Three Coulomb attractions of strengths 1, 4 and 1 between masses 1, 3 and 6

In the 3D continuum (ħ = 1), three particles with masses 1, 3 and 6 have
H = p₁²/2 + p₂²/6 + p₃²/12 − 1/r₁₂ − 4/r₁₃ − 1/r₂₃.
E is the bottom of the spectrum at zero total momentum.

Final and intermediate bounds are rounded outwards (lower ones down, upper ones up), with their coefficients rounded in the safe direction and the minima after the result to the nearest. Gaps come from the printed bounds.

1. Pairs. If the momentum k is conjugate to a separation r, then ak² − g/r is a hydrogen atom, so at least −g²/(4a). A sum of such terms is at least the sum of their minima. If each particle splits its kinetic energy equally among its pairs, they get a = 1/3, 7/24, 1/8, and E ≥ −(1/(1/3) + 16/(7/24) + 1/(1/8))/4 = −461/28 ≥ −16.465.

2. Pairs at zero total momentum. Each of these momenta is conjugate to its pair's separation, and is squared using p₁ + p₂ + p₃ = 0:
k₁₂ = 0.4p₁ − 0.6p₂, k₁₂² = 0.4p₁² + 0.6p₂² − 0.24p₃²
k₁₃ = 0.8p₁ − p₃/5, k₁₃² = 0.8p₁² − 0.16p₂² + p₃²/5
k₂₃ = 0.9p₂ − p₃/10, k₂₃² = −0.09p₁² + 0.9p₂² + p₃²/10
The kinetic energy is at least 0.181k₁₂² + 0.552k₁₃² + 0.162k₂₃², term by term:
p₁²: 0.4·0.181 + 0.8·0.552 − 0.09·0.162 ≤ 1/2
p₂²: 0.6·0.181 − 0.16·0.552 + 0.9·0.162 ≤ 1/6
p₃²: −0.24·0.181 + 0.2·0.552 + 0.1·0.162 ≤ 1/12
So E ≥ −(1/0.181 + 16/0.552 + 1/0.162)/4 ≥ −10.171.

3. Local energy. The positive ψ = exp(−3r₁₂/4 − 24r₁₃/7 − 2r₂₃) cancels every 1/r, and by Barta's inequality E is at least the least value of
Hψ/ψ = −3/8 − 48/7 − 1 − (18/7)·cos θ₁ − (1/2)·cos θ₂ − (8/7)·cos θ₃,
where θᵢ is the triangle's angle at i. With unit vectors eᵢ along the opposite sides, taken round the triangle, Σ wᵢ cos θᵢ = w₁w₂w₃(Σ 1/wᵢ² − |Σ eᵢ/wᵢ|²)/2. Here that vector's length is at least 2 − 7/18 − 7/8 ≥ 0, so the cosine terms are largest on a line with particle 2 in the middle, where they give 18/7 + 8/7 − 1/2 = 45/14. So E ≥ −11.447.

4. A trial state. Any state's mean energy bounds E from above. Put r₁₂ = x + y, r₁₃ = x + z, r₂₃ = y + z, with volume r₁₂r₁₃r₂₃ dx dy dz. For the weight exp(−αx − βy − γz), let Π = αβγ. In units of 1/Π³, the overlap (the integral of 1) is 2(α + β + γ)(αβ + αγ + βγ) − 4Π, and the integral of 1/r₁₂ is 2α²β² + (α + β + γ)Π. By parts, ψ = e^(−F) has ⟨p²⟩ = ⟨∇²F⟩/2. Take ψ = exp(−r₁₂/2 − 2r₁₃ − 3r₂₃/2).
ψ² has (α, β, γ) = (5, 4, 7), Π = 140 and overlap 2·16·83 − 4·140 = 2096. 1/r₁₂ gives 2·20² + 2240 = 3040, 1/r₁₃ gives 2·35² + 2240 = 4690 and 1/r₂₃ gives 2·28² + 2240 = 3808.
Then p₁² gives (1/2)·3040 + 2·4690 = 10900, p₂² gives (1/2)·3040 + (3/2)·3808 = 7232 and p₃² gives 2·4690 + (3/2)·3808 = 15092. The kinetic energy is (1/2)·10900 + (1/6)·7232 + (1/12)·15092 = 7913 and the net attraction is 3040 + 4·4690 + 3808 = 25608.
Multiplying the exponents by λ gives ⟨H⟩ ≤ 3.7753λ² − 12.217λ. At λ ≈ 1.618, E ≤ −12.217²/(4·3.7753) ≤ −9.883.

Result: −10.171 ≤ E ≤ −9.883. Relative to the trial state's total binding, 9.883, the gaps are 66.6% (equal shares), 2.9% (tuned shares) and 15.8% (local energy). A large basis gives −9.905 (uncertified), 0.266 above the lower bound and 0.022 below the upper.

In the trial state at λ = 1.618, ⟨p₁²⟩ ≈ 13.614, ⟨p₂²⟩ ≈ 9.0328 and ⟨p₃²⟩ ≈ 18.850. The pair terms of step 2 then average:
12: 0.181·6.3413 − 2.3467 ≈ −1.199, against the minimum −1.381
13: 0.552·13.216 − 4·3.6204 ≈ −7.186, against the minimum −7.246
23: 0.162·8.7893 − 2.9396 ≈ −1.516, against the minimum −1.543

Second case. Three particles with masses 1, 3 and 6 have
H = p₁²/2 + p₂²/6 + p₃²/12 − 1/r₁₂ − 4/r₁₃ − 3/r₂₃.

1. Pairs. If each particle splits its kinetic energy equally among its pairs, they get a = 1/3, 7/24, 1/8, and E ≥ −(1/(1/3) + 16/(7/24) + 9/(1/8))/4 = −909/28 ≥ −32.47.

2. Pairs at zero total momentum.
k₁₂ = 3p₁/4 − p₂/4, k₁₂² = 3p₁²/4 + p₂²/4 − 3p₃²/16
k₁₃ = 0.9p₁ − p₃/10, k₁₃² = 0.9p₁² − 0.09p₂² + p₃²/10
k₂₃ = 3p₂/4 − p₃/4, k₂₃² = −3p₁²/16 + 3p₂²/4 + p₃²/4
The kinetic energy is at least 0.134k₁₂² + 0.493k₁₃² + 0.236k₂₃², term by term:
p₁²: (3/4)·0.134 + 0.9·0.493 − (3/16)·0.236 ≤ 1/2
p₂²: (1/4)·0.134 − 0.09·0.493 + (3/4)·0.236 ≤ 1/6
p₃²: −(3/16)·0.134 + 0.1·0.493 + (1/4)·0.236 ≤ 1/12
So E ≥ −(1/0.134 + 16/0.493 + 9/0.236)/4 ≥ −19.52.

3. Local energy. The positive ψ = exp(−3r₁₂/4 − 24r₁₃/7 − 6r₂₃) cancels every 1/r, and by Barta's inequality E is at least the least value of
Hψ/ψ = −3/8 − 48/7 − 9 − (18/7)·cos θ₁ − (3/2)·cos θ₂ − (24/7)·cos θ₃,
where θᵢ is the triangle's angle at i. Dropping the square leaves ((24/7)·(18/7)/(3/2) + (24/7)·(3/2)/(18/7) + (18/7)·(3/2)/(24/7))/2 = 3529/784. So E ≥ −20.74.

4. A trial state. Take ψ = exp(−r₁₂/2 − 3r₁₃/2 − 3r₂₃).
ψ² has (α, β, γ) = (4, 7, 9), Π = 252 and overlap 2·20·127 − 4·252 = 4072. 1/r₁₂ gives 2·28² + 5040 = 6608, 1/r₁₃ gives 2·36² + 5040 = 7632 and 1/r₂₃ gives 2·63² + 5040 = 12978.
Then p₁² gives (1/2)·6608 + (3/2)·7632 = 14752, p₂² gives (1/2)·6608 + 3·12978 = 42238 and p₃² gives (3/2)·7632 + 3·12978 = 50382. The kinetic energy is (1/2)·14752 + (1/6)·42238 + (1/12)·50382 = 111685/6 and the net attraction is 6608 + 4·7632 + 3·12978 = 76070.
Multiplying the exponents by λ gives ⟨H⟩ ≤ 4.5713λ² − 18.681λ. At λ ≈ 2.043, E ≤ −18.681²/(4·4.5713) ≤ −19.08.

Result: −19.52 ≤ E ≤ −19.08. Relative to the trial state's total binding, 19.08, the gaps are 70.2% (equal shares), 2.3% (tuned shares) and 8.7% (local energy). A large basis gives −19.11 (uncertified).

Since ⟨k²⟩ ≥ ⟨1/r⟩², step 2 also shows that the true ground state has Σ a(⟨1/r⟩ − g/(2a))² ≤ 19.52 − 19.08 = 0.44. Hence
⟨1/r₁₂⟩ lies within √(0.44/0.134) of 1/(2·0.134), so between 1.91 and 5.55; the trial state has 3.32.
⟨1/r₁₃⟩ lies within √(0.44/0.493) of 4/(2·0.493), so between 3.11 and 5.01; the trial state has 3.83.
⟨1/r₂₃⟩ lies within √(0.44/0.236) of 3/(2·0.236), so between 4.99 and 7.73; the trial state has 6.51.

Third case. Three particles with masses 1, 3 and 6 have
H = p₁²/2 + p₂²/6 + p₃²/12 − 1/r₁₂ − 6/r₁₃ − 2/r₂₃.

1. Pairs. If each particle splits its kinetic energy equally among its pairs, they get a = 1/3, 7/24, 1/8, and E ≥ −(1/(1/3) + 36/(7/24) + 4/(1/8))/4 = −1109/28 ≥ −39.61.

2. Pairs at zero total momentum.
k₁₂ = 0.46p₁ − 0.54p₂, k₁₂² = 0.46p₁² + 0.54p₂² − 0.2484p₃²
k₁₃ = 5p₁/6 − p₃/6, k₁₃² = 5p₁²/6 − 5p₂²/36 + p₃²/6
k₂₃ = 0.9p₂ − p₃/10, k₂₃² = −0.09p₁² + 0.9p₂² + p₃²/10
The kinetic energy is at least 0.118k₁₂² + 0.556k₁₃² + 0.199k₂₃², term by term:
p₁²: 0.46·0.118 + (5/6)·0.556 − 0.09·0.199 ≤ 1/2
p₂²: 0.54·0.118 − (5/36)·0.556 + 0.9·0.199 ≤ 1/6
p₃²: −0.2484·0.118 + (1/6)·0.556 + 0.1·0.199 ≤ 1/12
So E ≥ −(1/0.118 + 36/0.556 + 4/0.199)/4 ≥ −23.34.

3. Local energy. The positive ψ = exp(−3r₁₂/4 − 36r₁₃/7 − 4r₂₃) cancels every 1/r, and by Barta's inequality E is at least the least value of
Hψ/ψ = −3/8 − 108/7 − 4 − (27/7)·cos θ₁ − cos θ₂ − (24/7)·cos θ₃,
where θᵢ is the triangle's angle at i. With unit vectors eᵢ along the opposite sides, taken round the triangle, Σ wᵢ cos θᵢ = w₁w₂w₃(Σ 1/wᵢ² − |Σ eᵢ/wᵢ|²)/2. Here that vector's length is at least 1 − 7/27 − 7/24 ≥ 0, so the cosine terms are largest on a line with particle 2 in the middle, where they give 27/7 + 24/7 − 1 = 44/7. So E ≥ −26.09.

4. A trial state. Take ψ = exp(−r₁₂/2 − 3r₁₃ − 5r₂₃/2).
ψ² has (α, β, γ) = (7, 6, 11), Π = 462 and overlap 2·24·185 − 4·462 = 7032. 1/r₁₂ gives 2·42² + 11088 = 14616, 1/r₁₃ gives 2·77² + 11088 = 22946 and 1/r₂₃ gives 2·66² + 11088 = 19800.
Then p₁² gives (1/2)·14616 + 3·22946 = 76146, p₂² gives (1/2)·14616 + (5/2)·19800 = 56808 and p₃² gives 3·22946 + (5/2)·19800 = 118338. The kinetic energy is (1/2)·76146 + (1/6)·56808 + (1/12)·118338 = 114805/2 and the net attraction is 14616 + 6·22946 + 2·19800 = 191892.
Multiplying the exponents by λ gives ⟨H⟩ ≤ 8.1631λ² − 27.288λ. At λ ≈ 1.671, E ≤ −27.288²/(4·8.1631) ≤ −22.80.

Result: −23.34 ≤ E ≤ −22.80. Relative to the trial state's total binding, 22.80, the gaps are 73.7% (equal shares), 2.4% (tuned shares) and 14.4% (local energy). A large basis gives −22.84 (uncertified).

Since ⟨k²⟩ ≥ ⟨1/r⟩², step 2 also shows that the true ground state has Σ a(⟨1/r⟩ − g/(2a))² ≤ 23.34 − 22.80 = 0.54. Hence
⟨1/r₁₂⟩ lies within √(0.54/0.118) of 1/(2·0.118), so between 2.09 and 6.38; the trial state has 3.47.
⟨1/r₁₃⟩ lies within √(0.54/0.556) of 6/(2·0.556), so between 4.41 and 6.39; the trial state has 5.45.
⟨1/r₂₃⟩ lies within √(0.54/0.199) of 2/(2·0.199), so between 3.37 and 6.68; the trial state has 4.71.